An exciton in a trap: a lower bound from the local energy, built term by term

Particles 1 and 2 move with masses 1 and 4 and charges −1 and 1, around a fixed centre. The distances of 1 and 2 from the centre are a and b, and from each other u. Throughout, ∇² stands for Σ∇ᵢ²/mᵢ and ∇f·∇g for Σ∇ᵢf·∇ᵢg/mᵢ, summed over the moving particles. Harmonic traps of frequencies 0.3 and 0.8 pull 1 and 2 towards the centre. E is the ground-state energy. In units with ħ = 1, in which the Coulomb energy of unit charges at unit distance is 1,
  H = −∇²/2 + V, with V = −1/u + 9a²/200 + 32b²/25.
A large variational calculation gives E ≈ 0.88134 (computed). The task is to prove a lower bound without a basis set.

The configurations are |a − b| ≤ u ≤ a + b. The cosines of the triangle's angles at 1, 2 and the centre are c₁ = (a² + u² − b²)/(2au), c₂ = (b² + u² − a²)/(2bu) and c = (a² + b² − u²)/(2ab). The lowest state is unique and has no nodes, so it is a function of a, b and u. With Δ = ∇²,
  |∇a|² = 1, |∇b|² = 1/4, |∇u|² = 5/4, ∇a·∇b = 0, ∇a·∇u = c₁, ∇b·∇u = c₂/4, Δa = 2/a, Δb = 1/(2b), Δu = 5/(2u).

The local energy of φ = exp(−S) is
  W = Hφ/φ = V + ΔS/2 − |∇S|²/2.
For any state ψ of this form, integration by parts gives ⟨ψ|H − W|ψ⟩ = ∫|∇ψ − ψ∇φ/φ|²/2 ≥ 0, so E ≥ inf W (Barta's inequality). Here S must be finite inside the region. It may have cusps, but no kink across a surface, which would add a delta function to W. W is concave in the coefficients of S, so optimizing them is a convex problem with one constraint for each configuration, and only a few constraints are active. Adding a multiple of f to S changes W at the rate Δf/2 − ∇S·∇f. It can raise the best bound by at most its coefficient times the sum of these rates, weighted by the active constraints' Lagrange multipliers. Limits are for ε → 0⁺. Where W diverges, the constraint is that its leading coefficient is not negative, and the rates are those of that coefficient. The rates use the printed coefficients. Multipliers and optimized values are only computed. The multipliers add up to 1, apart from those where W diverges, and negligible ones are left out. “Proved” means that W ≥ the bound, with its denominators cleared, was verified rigorously for all configurations by Bernstein subdivision. Proved bounds are rounded down, and the gaps and their percentages come from the bounds and E as printed.

Start with S = αu + βa² + γb², for which
  W = (5α − 4)/(4u) − 5α²/8 + 3β + 3γ/4 + (9 − 400β²)a²/200 − 2αβac₁ + (64 − 25γ²)b²/50 − αγbc₂/2.
With γ = 1.3, β = 0.07 and α = 0.8, E ≥ 0.54 is proved, which leaves a gap of 0.34 to the computed E.
At the optimum, the active constraints are:
  (1) a = 1.5, b = 0.62, u = 2.12 (in line on opposite sides of the centre): multiplier 1
  (2) a = ε, b = 2ε, u = ε (both at the centre, in line on the same side of the centre): εW → 5α/4 − 1, multiplier 0.81

Each new term comes from a scan of simple ones, with constants sized from the variational wave function. Every candidate in turn is added, with all the coefficients roughly optimized, and one is picked by how much of the gap it closes, with a penalty for a long Δf. The other candidates shown are sampled afterwards, favouring those that gain, but leaving out any that beat it or nearly tie. Pairs of the candidates shown are tried too, though some may be skipped. A pair is kept only if it looks clearly better than those tried that include the term picked and have no tiny coefficient. The search also tries dropping a term that it added earlier, or changing any constant in it. These tries are reported only when they are adopted.

Round 1. About 180 candidates are tried for a term δf, including these:
  f = u², Δf = 15/2.
  f = ln(20 + a² + b² + u²), Δf = (300 + 8a² + 17b² + 5u²)/(20 + a² + b² + u²)².
  f = ln(5 + a² + b² + u²), Δf = (75 + 8a² + 17b² + 5u²)/(5 + a² + b² + u²)².
  f = u²/(10 + a + b + u), Δf = 15/(2(10 + a + b + u)) − 2u²/(a(10 + a + b + u)²) − u²/(2b(10 + a + b + u)²) − u(15 + 8c₁ + 2c₂)/(2(10 + a + b + u)²) + u²(5 + 4c₁ + c₂)/(10 + a + b + u)³. It makes εW → −δ/576 at a = 1 + ε, b = ε, u = 1, so δ ≤ 0.
With all the coefficients optimized again:
  f | rates at (1), (2) | weighted sum | best δ | bound
  u² | −3.1, 0 | −3.1 | −0.092 | 0.79
  ln(20 + a² + b² + u²) | −0.16, 0 | −0.16 | −0.57 | 0.62
  ln(5 + a² + b² + u²) | −0.46, 0 | −0.46 | −0.12 | 0.59
  u²/(10 + a + b + u) | −0.23, 0 | −0.23 | −1.1 | 0.72
Keep u², so that S = αu + βa² + γb² + δu².
With δ = −0.09, γ = 1.49, β = 0.185 and α = 0.8, E ≥ 0.781 is proved, which leaves a gap of 0.10.
At the optimum, the active constraints are:
  (1) a = 0.7, b = 0.5, u = 1.2 (in line on opposite sides of the centre): multiplier 0.4
  (2) a = 0.19, b = 0.75, u = 0.56 (in line on the same side of the centre): multiplier 0.37
  (3) a = 1.6, b = 0.26, u = 1.86 (in line on opposite sides of the centre): multiplier 0.11
  (4) a = 4.37, b = 0.53, u = 3.84 (in line on the same side of the centre): multiplier 0.1
  (5) a = 9, b = 1.8, u = 7.2 (in line on the same side of the centre): multiplier 0.02

Round 2. About 180 candidates are tried for a term ηf, including these:
  f = (a − b)/(5 + a + b), Δf = −(25a − 100b + 15a² − 60b² + 2a³ − 8b³)/(2ab(5 + a + b)³). It makes εW → −7η/144 at a = 1 + ε, b = ε, u = 1, and εW → 7η/36 at a = ε, b = 1 + ε, u = 1, so η = 0.
  f = (a − b)/(2 + a + b), Δf = −(2a − 8b + 3a² − 12b² + a³ − 4b³)/(ab(2 + a + b)³). It makes εW → −η/9 at a = 1 + ε, b = ε, u = 1, and εW → 4η/9 at a = ε, b = 1 + ε, u = 1, so η = 0.
  f = ln(5 + a + b), Δf = 2/(a(5 + a + b)) + 1/(2b(5 + a + b)) − 5/(4(5 + a + b)²). It makes εW → η/24 at a = 1 + ε, b = ε, u = 1, so η ≥ 0.
  f = ln(2 + a + b − u), Δf = 2/(a(2 + a + b − u)) + 1/(2b(2 + a + b − u)) − 5/(2u(2 + a + b − u)) − (5 − 4c₁ − c₂)/(2(2 + a + b − u)²). It makes εW → η/8 at a = 1 + ε, b = ε, u = 1, so η ≥ 0.
With all the coefficients optimized again:
  f | rates at (1), (2), (3), (4), (5) | weighted sum | best η | bound
  ln(5 + a + b) | 0.075, 0.91, 0.019, −0.15, −0.26 | 0.35 | 0.45 | 0.794
  ln(2 + a + b − u) | 0.44, 1.6, 0.46, −0.17, −0.53 | 0.79 | 0.11 | 0.798
Keep ln(2 + a + b − u), so that S = αu + βa² + γb² + δu² + η ln(2 + a + b − u).
With η = 0.1, δ = −0.11, γ = 1.48, β = 0.187 and α = 0.85, E ≥ 0.796 is proved, which leaves a gap of 0.085.
At the optimum, the active constraints are:
  (1) a = 1.09, b = 0.47, u = 1.44 (130° apart as seen from the centre): multiplier 0.996
  (2) a = 3.5, b = 0.5, u = 3 (in line on the same side of the centre): multiplier 0.004
  (3) a = 1.41/ε, b = 0.41/ε, u = 1/ε (both far away, in line on the same side of the centre): the coefficient of 1/ε² in W, multiplier 1.1
  (4) a = ε, b = ε + ε², u = ε² (both at the centre, in line on the same side of the centre): ε²W → 5α/4 − 5η/8 − 1, multiplier 0.38

Round 3. About 180 candidates are tried for a term ζf, including these:
  f = (a − b)²/(5 + u)², Δf = 4(a − b)/(a(5 + u)²) − (a − b)/(b(5 + u)²) + 5/(2(5 + u)²) − 5(a − b)²/(u(5 + u)³) + 2(a − b)(c₂ − 4c₁)/(5 + u)³ + 15(a − b)²/(2(5 + u)⁴).
  f = ln(1 + b² + u²), Δf = (9 + a² + 7b² + 3u²)/(1 + b² + u²)².
  f = ln(0.5 + a), Δf = 2/(a(0.5 + a)) − 1/(0.5 + a)².
  f = a²/(b + u), Δf = 6/(b + u) − a²/(2b(b + u)²) − 5a²/(2u(b + u)²) − 4ac₁/(b + u)² + a²(3 + c₂)/(b + u)³.
  f = au/(a + u), Δf = (5a⁴ + 4a³u − 4ab²u + 4au³ + 4u⁴)/(2au(a + u)³).
  f = a/(0.5 + a), Δf = 4/(a(1 + 2a)³).
With all the coefficients optimized again:
  f | rates at (1), (2), (3), (4) | weighted sum | best ζ | bound
  (a − b)²/(5 + u)² | 0.023, −0.10, 0, 0 | 0.023 | 0.076 | 0.799
  ln(1 + b² + u²) | −0.48, −0.47, 0, 0 | −0.48 | −0.092 | 0.823
  ln(0.5 + a) | −0.20, −0.33, 0, 0 | −0.20 | −0.011 | 0.800
  a²/(b + u) | 0.391, −1.84, 0, −1.25 | −0.093 | no gain (meaning under about 1% of what is left to gain)
  au/(a + u) | −0.12, −0.49, 0, 1.3 | 0.37 | 0.0073 | 0.800
  a/(0.5 + a) | −0.13, −0.046, 0, 0 | −0.13 | −0.024 | 0.801
Keep ln(1 + b² + u²), so that S = αu + βa² + γb² + δu² + η ln(2 + a + b − u) + ζ ln(1 + b² + u²).
With ζ = −0.09, η = 0.2, δ = −0.09, γ = 1.5, β = 0.175 and α = 0.903, E ≥ 0.82 is proved, which leaves a gap of 0.061.
At the optimum, the active constraints are:
  (1) a = 1.27, b = 0.59, u = 1.62 (116° apart as seen from the centre): multiplier 0.42
  (2) a = 0.65, b = 0.48, u = 0.65 (68° apart as seen from the centre): multiplier 0.31
  (3) a = 3.9, b = 0.5, u = 3.4 (in line on the same side of the centre): multiplier 0.14
  (4) a = 0.66, b = 1.13, u = 0.47 (in line on the same side of the centre): multiplier 0.13

Round 4. About 180 candidates are tried for a term κf, including these:
  f = b/(10 + a + u), Δf = 1/(2b(10 + a + u)) − 2b/(a(10 + a + u)²) − 5b/(2u(10 + a + u)²) − c₂/(2(10 + a + u)²) + b(9 + 8c₁)/(2(10 + a + u)³).
  f = ab/(10 + a + b + u), Δf = a/(2b(10 + a + b + u)) + 2b/(a(10 + a + b + u)) − a(2 + c₂)/(2(10 + a + b + u)²) − 5ab/(2u(10 + a + b + u)²) − 2b(2 + c₁)/(10 + a + b + u)² + ab(5 + 4c₁ + c₂)/(10 + a + b + u)³.
  f = a²/(3 + a + b + u), Δf = 6/(3 + a + b + u) − a²/(2b(3 + a + b + u)²) − 5a²/(2u(3 + a + b + u)²) − 2a(3 + 2c₁)/(3 + a + b + u)² + a²(5 + 4c₁ + c₂)/(3 + a + b + u)³.
  f = au, Δf = 5a/(2u) + 2u/a + 2c₁.
  f = a²/(2 + b + u)², Δf = 6/(2 + b + u)² − a²/(b(2 + b + u)³) − 5a²/(u(2 + b + u)³) − 8ac₁/(2 + b + u)³ + 3a²(3 + c₂)/(2 + b + u)⁴.
With all the coefficients optimized again:
  f | rates at (1), (2), (3), (4) | weighted sum | best κ | bound
  b/(10 + a + u) | −0.0060, 0.0031, 0.014, −0.10 | −0.013 | −0.44 | 0.827
  ab/(10 + a + b + u) | −0.022, 0.026, 0.0069, 0.12 | 0.015 | 0.14 | 0.824
  a²/(3 + a + b + u) | 0.033, 0.31, −0.70, 0.65 | 0.096 | 0.22 | 0.835
  au | −0.12, 1.7, −7.1, 0.71 | −0.43 | no gain
  a²/(2 + b + u)² | 0.028, 0.14, −0.20, 0.34 | 0.071 | 0.22 | 0.834
Keep a²/(3 + a + b + u), so that S = αu + βa² + γb² + δu² + η ln(2 + a + b − u) + ζ ln(1 + b² + u²) + κa²/(3 + a + b + u).
With κ = 0.2, ζ = −0.09, η = 0.1, δ = −0.09, γ = 1.527, β = 0.163 and α = 0.863, E ≥ 0.833 is proved, which leaves a gap of 0.048.
At the optimum, the active constraints are:
  (1) a = 1.65, b = 0.46, u = 1.85 (109° apart as seen from the centre): multiplier 0.48
  (2) a = 0.69, b = 0.31, u = 0.54 (49° apart as seen from the centre): multiplier 0.22
  (3) a = 2.7, b = 0.3, u = 2.4 (in line on the same side of the centre): multiplier 0.16
  (4) a = 0.96, b = 1.44, u = 0.48 (in line on the same side of the centre): multiplier 0.14

Round 5. About 170 candidates are tried for a term νf, including these:
  f = a/(5 + b + u), Δf = 2/(a(5 + b + u)) − a/(2b(5 + b + u)²) − 5a/(2u(5 + b + u)²) − 2c₁/(5 + b + u)² + a(3 + c₂)/(5 + b + u)³.
  f = (b − u)/(0.5 + a), Δf = 1/(2b(0.5 + a)) − 5/(2u(0.5 + a)) − 2(b − u)/(a(0.5 + a)²) + 2c₁/(0.5 + a)² + 2(b − u)/(0.5 + a)³.
  f = (b − u)²/(1 + a), Δf = (b − u)/(b(1 + a)) − 5(b − u)/(u(1 + a)) + (3 − c₂)/(1 + a) − 2(b − u)²/(a(1 + a)²) + 4c₁(b − u)/(1 + a)² + 2(b − u)²/(1 + a)³.
  f = ln(10 + a + u), Δf = 2/(a(10 + a + u)) + 5/(2u(10 + a + u)) − (9 + 8c₁)/(4(10 + a + u)²).
  f = ln(5 + a + b).
  f = bu, Δf = 5b/(2u) + u/(2b) + c₂/2.
With all the coefficients optimized again:
  f | rates at (1), (2), (3), (4) | weighted sum | best ν | bound
  a/(5 + b + u) | −0.056, 0.033, −0.14, 0.23 | −0.0098 | −0.11 | 0.836
  (b − u)/(0.5 + a) | 0.31, 0.033, 0.25, −2.2 | −0.11 | −0.019 | 0.837
  (b − u)²/(1 + a) | −0.53, 1.0, −0.89, −2.3 | −0.50 | −0.028 | 0.846
  ln(10 + a + u) | −0.0942, 0.146, −0.117, 0.207 | −0.0028 | no gain
  ln(5 + a + b) | −0.0569, 0.175, −0.0455, 0.0253 | 0.0075 | no gain
  bu | 0.077, 0.66, 1.2, 1.2 | 0.54 | 0.023 | 0.844
Keep (b − u)²/(1 + a), so that S = αu + βa² + γb² + δu² + η ln(2 + a + b − u) + ζ ln(1 + b² + u²) + κa²/(3 + a + b + u) + ν(b − u)²/(1 + a).
With ν = −0.03, κ = 0.3, ζ = −0.06, η = 0.03, δ = −0.085, γ = 1.546, β = 0.158 and α = 0.815, E ≥ 0.844 is proved, which leaves a gap of 0.037.
At the optimum, the active constraints are:
  (1) a = 1, b = 0.73, u = 1.41 (108° apart as seen from the centre): multiplier 0.53
  (2) a = 2.7, b = 0.32, u = 2.38 (in line on the same side of the centre): multiplier 0.27
  (3) a = 0.6, b = 0.2, u = 0.4 (in line on the same side of the centre): multiplier 0.16
  (4) a = 1.28, b = 1.85, u = 0.57 (in line on the same side of the centre): multiplier 0.04
  (5) a = ε, b = ε + ε², u = ε² (both at the centre, in line on the same side of the centre): ε²W → 5α/4 − 5η/8 − 1, multiplier 0.051
  (6) a = 100, b = 100 + ε, u = ε (particles 1 and 2 together): εW → 5α/4 − 5η/808 − 12500κ/41209 − 250ν/101 − 1, multiplier 0.012

Round 6. About 170 candidates are tried for a term τf, including these:
  f = ln(3 + u²), Δf = 15/(2(3 + u²)) − 5u²/(3 + u²)².
  f = u²/(2 + u), Δf = 15/(2(2 + u)) − 15u/(2(2 + u)²) + 5u²/(2(2 + u)³).
  f = ln(0.2 + (u − a)²), Δf = −4(u − a)/(a(0.2 + (u − a)²)) + 5(u − a)/(u(0.2 + (u − a)²)) + (9 − 8c₁)/(2(0.2 + (u − a)²)) + (8c₁ − 9)(u − a)²/(0.2 + (u − a)²)².
  f = ln(20 + a² + u²), Δf = (540 + 11a² + 8b² + 9u²)/(2(20 + a² + u²)²).
  f = au/(a + u).
  f = (a − b)²/(5 + a + b), Δf = 4(a − b)/(a(5 + a + b)) − (a − b)/(b(5 + a + b)) + 5/(2(5 + a + b)) − 2(a − b)²/(a(5 + a + b)²) − (a − b)²/(2b(5 + a + b)²) − 3(a − b)/(5 + a + b)² + 5(a − b)²/(2(5 + a + b)³).
  f = (u − a)/(1 + a + u), Δf = −2/(a(1 + a + u)) + 5/(2u(1 + a + u)) − 2(u − a)/(a(1 + a + u)²) − 5(u − a)/(2u(1 + a + u)²) − 1/(2(1 + a + u)²) + (9 + 8c₁)(u − a)/(2(1 + a + u)³).
With all the coefficients optimized again:
  f | rates at (1), (2), (3), (4), (5), (6) | weighted sum | best τ | bound
  ln(3 + u²) | −0.23, −0.39, 0.90, 0.44, 0, 0 | −0.066 | −0.13 | 0.851
  u²/(2 + u) | −0.206, −0.437, 1.02, 0.456, 0, 0 | −0.046 | −0.37 | 0.854
  ln(0.2 + (u − a)²) | −1.4, −0.43, −1.7, −1.5, 0, −0.025 | −1.2 | no gain
  ln(20 + a² + u²) | 0.0268, −0.229, 0.229, 0.235, 0, 0 | −0.0016 | no gain
  au/(a + u) | −0.090, −0.40, 0.75, −0.32, 1.3, 1.3 | 0.033 | no gain
  (a − b)²/(5 + a + b) | 0.21, −0.78, 0.11, −0.17, 0, 0 | −0.089 | −0.015 | 0.846
  (u − a)/(1 + a + u) | −0.16, 0.028, 0.69, −0.12, 1.3, 0.025 | 0.095 | 0.017 | 0.846
Keep u²/(2 + u), so that S = αu + βa² + γb² + δu² + η ln(2 + a + b − u) + ζ ln(1 + b² + u²) + κa²/(3 + a + b + u) + ν(b − u)²/(1 + a) + τu²/(2 + u).
With τ = −0.4, ν = −0.07, κ = 0.6, ζ = 0.036, η = 0.02, δ = −0.011, γ = 1.53, β = 0.126 and α = 0.81, E ≥ 0.852 is proved, which leaves a gap of 0.029.

In all, S = 0.81u + 0.126a² + 1.53b² − 0.011u² + 0.02 ln(2 + a + b − u) + 0.036 ln(1 + b² + u²) + 0.6a²/(3 + a + b + u) − 0.07(b − u)²/(1 + a) − 0.4u²/(2 + u)
gives E ≥ 0.852. The gap is 8.6% of the first one. Optimized, all the terms give 0.854, and leaving out one that was added earlier would give:
  without u²: 0.851
  without ln(2 + a + b − u): 0.854
  without ln(1 + b² + u²): 0.854
  without a²/(3 + a + b + u): 0.825
  without (b − u)²/(1 + a): 0.836